Casimir bounds for spins 3/2 on a polyhedron of 2 triangles and 5 quadrilaterals

All 8 sites have spin s = 3/2. H = Σ J Sᵢ·Sⱼ over 13 bonds:
J = 2 on 1–4, 1–6, 2–7, 3–4, 3–8, 5–6, 5–8
J = −1 on 1–2, 2–3, 4–5, 6–7, 6–8, 7–8
Bound E₀, the lowest of its 65,536 energies, by splitting H into solvable pieces.

Bounds are rounded outwards (lower ones down, upper ones up). Gaps, the slack and its shares come from the printed numbers.

If H is a sum of pieces, E₀ is at least the sum of their lowest eigenvalues. S(A) sums the spins on the sites A, so S(A)² = Σ s(s+1) + 2Σ Sᵢ·Sⱼ. Two such spins of sizes a and b, coupled to c (written a ⊗ b → c), have S(A)·S(B) = [c(c+1) − a(a+1) − b(b+1)]/2. Images are under (1 3)(6 8).

Minimizing each bond, E₀ ≥ −6×(3/2)×(3/2) − 7×2×(3/2)×(3/2 + 1) = −66. That would need S₁·S(4,6) = −2×3.75 = −7.5, below its minimum −6.

A star is a site with some of its neighbours. A linear program shares the couplings among stars:
  2 S₄·S(1,3) ≥ −2×(3/2)×(3 + 1) = −12
  2 S₆·S(1,5) ≥ −2×(3/2)×(3 + 1) = −12; likewise S₈·S(3,5)
  −S₁·S₂ ≥ −(3/2)×(3/2) = −2.25; likewise S₂·S₃
  2 S₂·S₇ ≥ −2×(3/2)×(3/2 + 1) = −7.5
  −S₄·S₅ ≥ −(3/2)×(3/2) = −2.25
  −S₆·S₇ ≥ −(3/2)×(3/2) = −2.25; likewise S₇·S₈
  −S₆·S₈ ≥ −(3/2)×(3/2) = −2.25
So E₀ ≥ −12 − 2×12 − 2×2.25 − 7.5 − 2.25 − 2×2.25 − 2.25 = −57. Triangles such as S(5,6,8)² gain nothing. Bicliques such as S(1,3)·S(2,4) gain nothing.

S(A)², S(B)² and S(A)·S(B) commute, so mixed pieces are solvable too, bonded or not:
  −S₄·S(5,6,8) + 0.5 S(5,6,8)² is least at 3/2 ⊗ 3/2 → 3: −2.25 + 0.5×3.75 = −0.375
  2 S₁·S(4,6) + 0.5 S(4,6)² is least at 3/2 ⊗ 3 → 3/2: 2×(−6) + 0.5×12 = −6 [2 images]
  S₅·S(6,8) − S(6,8)² is least at 3/2 ⊗ 3 → 3/2: (−6) − 12 = −18
  −S₁·S₂ ≥ −(3/2)×(3/2) = −2.25; likewise S₂·S₃
  2 S₂·S₇ ≥ −2×(3/2)×(3/2 + 1) = −7.5
  −S₆·S₇ ≥ −(3/2)×(3/2) = −2.25; likewise S₇·S₈
Pairs in several pieces get their full J: 1 − 1 = 0 on 4–6; 2×1 = 2 on 5–6; 1 − 2 = −1 on 6–8 (and pairs equivalent by symmetry). Subtract the squares' s(s+1) terms, 1.5×3.75 = 5.625. So E₀ ≥ −0.375 − 2×6 − 18 − 2×2.25 − 7.5 − 2×2.25 − 5.625 = −52.5.

Any state's mean energy bounds E₀ from above. A collinear state with 4, 6, 7, 8 down frustrates 4–5 and gives −7×4.5 − 5×2.25 + 2.25 = −40.5. In a coupled state Sᵢ acts as gᵢS(A) (projection theorem), with g = 1 at first. Joining A to B adds the energy K times the product S(A)·S(B), where K = Σ J gᵢgⱼ over the bonds between them:
  Align S(1,2,3) to 9/2: g = 1/3, inner bonds −2×1×2.25 = −4.5.
  Align S(6,7,8) to 9/2: g = 1/3, inner bonds −3×1×2.25 = −6.75.
  S(1,2,3) with S₄, 9/2 ⊗ 3/2 → 3: product (12 − 24.75 − 3.75)/2 = −8.25, K = 2×2×(1/3) = 4/3, energy −11; g scales by (24.75 − 8.25)/12 = 11/8 and −3/8.
  S(1,2,3,4) with S₅, 3 ⊗ 3/2 → 9/2: product (24.75 − 12 − 3.75)/2 = 4.5, K = −1×(−3/8) = 0.375, energy 1.6875; g scales by (12 + 4.5)/24.75 = 2/3 and 1/3.
  S(1…5) with S(6,7,8), 9/2 ⊗ 9/2 → 0: product (0 − 24.75 − 24.75)/2 = −24.75, K = 3×2×(11/36)×(1/3) + 2×2×(1/3)×(1/3) = 19/18, energy −26.125.
So E₀ ≤ −4.5 − 6.75 − 11 + 1.6875 − 26.125 = −46.6875, with S = 0.

method | certified E₀ | relative gap to −48.858
13 bonds | ≥ −66.000 | 35%
+ 46 stars | ≥ −57.000 | 17%
+ 2 triangles | ≥ −57.000 | 17%
+ 6 bicliques | ≥ −57.000 | 17%
9 pieces as above | ≥ −52.500 | 7.5%
SDP, ⟨O†O⟩ ≥ 0 for O linear in the spins (18 moments, <0.1 s) | ≥ −67.501 | 38%
SDP, O quadratic (244 moments, <0.1 s) | ≥ −49.093 | 0.48%
collinear | ≤ −40.500 | 17%
coupled | ≤ −46.687 | 4.4%
matrix-product state (44 multiplets kept, S = 0, 0.3 s) | ≤ −48.858 | 0

Uncertified ⟨Sᵢ·Sⱼ⟩, averaged over images, in the matrix-product state (coupled state in brackets): 2.02 (2.25) on 1–2, −2.89 (−2.75) on 1–4, −2.63 (−2.52) on 1–6, −3.20 (−2.52) on 2–7, −1.43 (−1.69) on 4–5, −2.89 (−2.75) on 5–6, 2.02 (2.25) on 6–7, 2.16 (2.25) on 6–8. The last split's slack, −48.858 + 52.5 = 3.642, divides among its pieces by how far their means in that state (from unrounded correlations) exceed their minima:
piece | mean | minimum | share with images
2 S₁·S(4,6) + 0.5 S(4,6)² | −5.44 | −6 | 31%
2 S₂·S₇ | −6.4 | −7.5 | 30%
−S₁·S₂ | −2.02 | −2.25 | 13%
−S₆·S₇ | −2.02 | −2.25 | 13%
S₅·S(6,8) − S(6,8)² | −17.60 | −18 | 11%
−S₄·S(5,6,8) + 0.5 S(5,6,8)² | −0.280 | −0.375 | 3%
Rounding makes the shares total 101%.